Cutting a C₁₈H₁₂ cation with two hexagons and two heptagons into fragments: lower bounds in the extended Hubbard model

The neutral parent is C₁₈H₁₂, with the SMILES C1=Cc2ccc3c4c(ccc(c24)C=C1)C=CC=C3. Its 18 carbons, numbered in that order, have one π orbital each, and the 21 bonds are 1–2–…–12, 13–14, 15–16–17–18, 1–14, 3–12, 6–18, 7–12, 8–15 and 11–13. The Hamiltonian is H = −t Σ hᵢⱼ + U Σ nᵢ↑nᵢ↓ + V Σ (nᵢ − 1)(nⱼ − 1), where hᵢⱼ = Σσ (c†ᵢσ cⱼσ + h.c.) hops along a bond. Here t = 1, U = 4 and V = 1.5 on the bonds, so energies are in units of t.

We bound E₀, the lowest energy of this finite lattice model with 17 π electrons, using interacting pieces of at most seven atoms.

Bounds are rounded outwards (lower ones down, upper ones up, after a tiny safety margin that can shift even round values). Gaps and percentages come from the printed numbers.

From above, the best determinant found gives −14.230 and a matrix-product state of bond dimension 200 gives E₀ ≤ −16.368, with a hopping energy of −22.5. For a lower bound, put xᵢ = nᵢ − 1 and qᵢ = xᵢ²/2. Since Σxᵢ = −1, the on-site terms equal 4Σqᵢ − 2, and any multiple μ(Σxᵢ + 1) can be subtracted. If H is cut into pieces, E₀ is at least the sum of their lowest eigenvalues, each taken over all electron numbers N and spins S (Anderson's bound).

Start with the bonds. Each term is shared equally among those of the 21 pieces that contain it. Here μ = −3.6, which leaves a constant of 1.6. Like pieces share a row.

piece | how many | N, S | energy ≥
−h₁₂ + 2(q₁ + q₂) + 1.8(x₁ + x₂) + 1.5x₁x₂ | 8 | 1, 1/2 | −1.801
−h₂₃ + 2q₂ + (4/3)q₃ + 1.8x₂ + 1.2x₃ + 1.5x₂x₃ | 8 | 2, 0 | −2.000
−h₃,₁₂ + (4/3)(q₃ + q₁₂) + 1.2(x₃ + x₁₂) + 1.5x₃x₁₂ | 5 | 2, 0 | −2.086

So E₀ ≥ 1.6 − 8×1.801 − 8×2.000 − 5×2.086 = −39.238.

The next table tunes the shares, then adds a free-electron piece that spans the whole graph (its minimum is −Σ|one-electron levels|), and then lets overlapping pieces trade terms Sᵢ·Sⱼ, xᵢxⱼ and longer hops that cancel in the sum. Each entry has its own tuned μ.

pieces | how many | atoms in each | equal | tuned | free piece | trades | gap/hopping energy | seconds
bonds | 21 | 2 | −39.00 | −38.56 | −24.17 | −24.17 | 35% | 0.5
stars (an atom and its neighbours) | 18 | 3–4 | −22.98 | −20.42 | −20.27 | −19.93 | 16% | 0.8
connected triples | 30 | 3 | −25.66 | −23.45 | −21.43 | −21.07 | 21% | 1.3
hexagons and heptagons | 4 | 6–7 | −20.29 | −20.09 | −19.22 | −18.92 | 11% | 36
connected sets of four | 50 | 4 | −25.93 | −19.98 | −19.87 | −19.02 | 12% | 8.6
bonds with all their neighbours | 21 | 4–6 | −22.77 | −19.60 | −19.50 | −18.37 | 8.9% | 19

For the bonds with all their neighbours, the three steps remove 50%, 2% and 18% of the equal shares' gap. The bonds with all their neighbours end above the hexagons and heptagons, although the latter have up to seven atoms.

Here is a whole certificate on the hexagons and heptagons, with the shares from the column “free piece” rounded. Here μ = −0.9, which leaves a constant of −1.1. Copies are images under the symmetries of H. A piece's slack is its mean in the symmetry-averaged trial state less its bound.

piece | copies | N, S | energy ≥ | slack
−0.9(h₁₂ + h₁,₁₄ + h₁₃,₁₄) − 0.5(h₂₃ + h₁₁,₁₃) − 0.2(h₃,₁₂ + h₁₁,₁₂) + 4(q₁ + q₂ + q₁₃ + q₁₄) + 2.2(q₃ + q₁₁) + 1.4q₁₂ + 0.9(x₁ + x₂ + x₁₃ + x₁₄) + 0.2(x₃ + x₁₁) + 1.5(x₁x₂ + x₁x₁₄ + x₂x₃ + x₁₁x₁₃ + x₁₃x₁₄) + 0.9(x₃x₁₂ + x₁₁x₁₂) | 2 | 6, 0 | −2.836 | 0.448
−0.5(h₃₄ + h₅₆) − 0.2(h₃,₁₂ + h₆₇ + h₇,₁₂) − 0.8h₄₅ + 1.8(q₃ + q₆) + 4(q₄ + q₅) + 1.3(q₇ + q₁₂) + 0.7(x₃ + x₆) + 0.9(x₄ + x₅) + 0.5(x₇ + x₁₂) + 1.5(x₃x₄ + x₄x₅ + x₅x₆) + 0.6(x₃x₁₂ + x₆x₇) + 0.75x₇x₁₂ | 2 | 6, 0 | −1.763 | 0.499
−0.1(h₁₂ + h₁,₁₄ + h₁₃,₁₄ + h₁₅,₁₆ + h₁₆,₁₇ + h₁₇,₁₈) − 0.5(h₂₃ + h₃₄ + h₅₆ + h₆,₁₈ + h₈₉ + h₈,₁₅ + h₁₀,₁₁ + h₁₁,₁₃) − 0.6(h₃,₁₂ + h₆₇ + h₇₈ + h₇,₁₂ + h₁₁,₁₂) − 0.2(h₄₅ + h₉,₁₀) − 0.1(x₇ + x₁₂) | 1 | free | −8.989 | 1.027

So E₀ ≥ −1.1 − 2×2.836 − 2×1.763 − 8.989 = −19.287. The slacks of all copies add up to 2.921, which is this certificate's gap up to rounding, and 35% of that lies in the free piece. The best entry in the table of all the cuts gives −18.37 ≤ E₀ ≤ −16.368.